The Lipkin–Meshkov–Glick model with 50 fermions: bounds from sums of squares

50 fermions occupy two 50-fold levels a distance 80 apart, in the multiplet of largest quasi-spin. They have the pair-scattering term −(S₊² + S₋²)/2, an exchange term −0.5 (S_x² + S_y²) and a one-body mixing −2.5 S_x. On the 51 states of S = 25, with [S_x, S_y] = iS_z,
H = −1.5 S_x² + 0.5 S_y² − 2.5 S_x + 80 S_z.
Bound the lowest eigenvalue E.

Bounds are rounded outwards (lower ones down, upper ones up). Gaps and percentages come from the printed numbers, unless stated otherwise.

A coherent state along the unit vector n has ⟨S_x²⟩ = 612.5 n_x² + 12.5, so ⟨H⟩ = −918.75 n_x² + 306.25 n_y² − 62.5 n_x + 2000 n_z − 12.5. At n = (0.26, 0, −√0.9324), E ≤ −2022.0. At the unrounded minimum the curvatures of ⟨H⟩/S are 14.59 and 107.5, so harmonic fluctuations would lower its −2022.08 by (√107.5 − √14.59)²/4, to −2032.80 (uncertified). With m the projection on the unrounded best n, the states m = 24 and 23 lie 61.0 and 123 above m = 25, and |⟨25|H|23⟩| ≈ 33.2. Mixing m ≥ 23 gives E ≤ −2030.47, m ≥ 21 gives E ≤ −2032.32, m ≥ 17 gives E ≤ −2033.07 and m ≥ 9 gives E ≤ −2033.16.

Berezin–Lieb. H is an integral over coherent-state projectors, which resolve the identity, of a function found by S_x → 26 n_x and S_x² → 26·26.5 n_x² − 13. So E is at least that function's minimum on the sphere. The function is −1033.5 n_x² + 344.5 n_y² − 65 n_x + 2080 n_z + 13. Adding 1123.07 (n² − 1) and completing squares, E ≥ 13 − 1123.07 − 32.5²/89.57 − 1040²/1123.07 ≥ −2085.0.

Real squares. Adding 1.65 times the Casimir S_x² + S_y² + S_z² = 650 gives H + 1072.5 = 0.15 S_x² + 2.15 S_y² + 1.65 S_z² − 2.5 S_x + 80 S_z. Completing each square, E ≥ −1072.5 − 1.25²/0.15 − 40²/1.65 ≥ −2052.7. Equality would need the sharp values S_x ≈ 8.33, S_y = 0 and S_z ≈ −24.2, against ΔS_x ΔS_y ≥ |⟨S_z⟩|/2 ≈ 12.1.

Complex squares are positive too, and bring in the commutators:
A = 0.15 S_x − 0.47 iS_y − 0.725, A†A = 0.0225 S_x² + 0.2209 S_y² − 0.2175 S_x + 0.0705 S_z + 0.525625,
B = 1.65 S_z − 1.05 iS_y + 39.765, B†B = 1.1025 S_y² + 2.7225 S_z² − 1.7325 S_x + 131.2245 S_z + 1581.255225.
With 1.65 times the Casimir,
H + 1072.5 = 0.15 S_x² + 2.15 S_y² + 1.65 S_z² − 2.5 S_x + 80 S_z = A†A/0.15 + B†B/1.65 + r S_y² − 0.725²/0.15 − 39.765²/1.65,
where r = 2.15 − 0.47²/0.15 − 1.05²/1.65 ≈ 0.0092 > 0. So E ≥ −1072.5 − 0.725²/0.15 − 39.765²/1.65 ≥ −2034.35.

Diagonalization gives E ≤ −2033.1670, which is about 11.1 below the best coherent state's −2022.08. Gaps are shares of that 11.1. The ground state's unrounded moments give ⟨A†A/0.15⟩ ≈ 0.32, ⟨B†B/1.65⟩ ≈ 0.82 and ⟨r S_y²⟩ ≈ 0.042. The harmonic estimate is too high by 3.3%. The best sums of squares of polynomials of degree d in the spin give these bounds, beside the (uncertified) moments of their dual solutions. Each row has its own certificate, which isn't printed, so d = 1 can beat the rounded squares above.
d | operators | E ≥ | gap | ⟨S_x²⟩ | ⟨S_y²⟩ | ⟨S_z²⟩ | ⟨S_x⟩ | ⟨S_z⟩ | time
1 | 4 | −2034.3026 | 10% | 62.06 | 3.82 | 584.12 | 4.89 | −24.14 | 30 ms
2 | 9 | −2033.1674 | 0.0036% | 61.34 | 4.54 | 584.12 | 5.34 | −24.13 | 60 ms
exact | – | −2033.1671 | – | 61.34 | 4.55 | 584.12 | 5.34 | −24.13 | –

For other spins, with the linear terms multiplied by S/25, the energy, that scale and each method's gap are below. The row S = 25 uses the figures above, and the others unrounded ones.
S | E ≤ | scale | Berezin–Lieb | real squares | d = 1 | d = 2
6 | −120.9 | 2.35 | 594% | 203% | 46% | 0.014%
25/2 | −513.7 | 5.41 | 494% | 179% | 23% | 0.011%
25 | −2033.1 | 11.1 | 467% | 176% | 10% | 0.0036%
50 | −8088.1 | 22.1 | 464% | 178% | 4.2% | ≤0.01%
100 | −32263.8 | 43.7 | 468% | 182% | 1.8% | ≤0.01%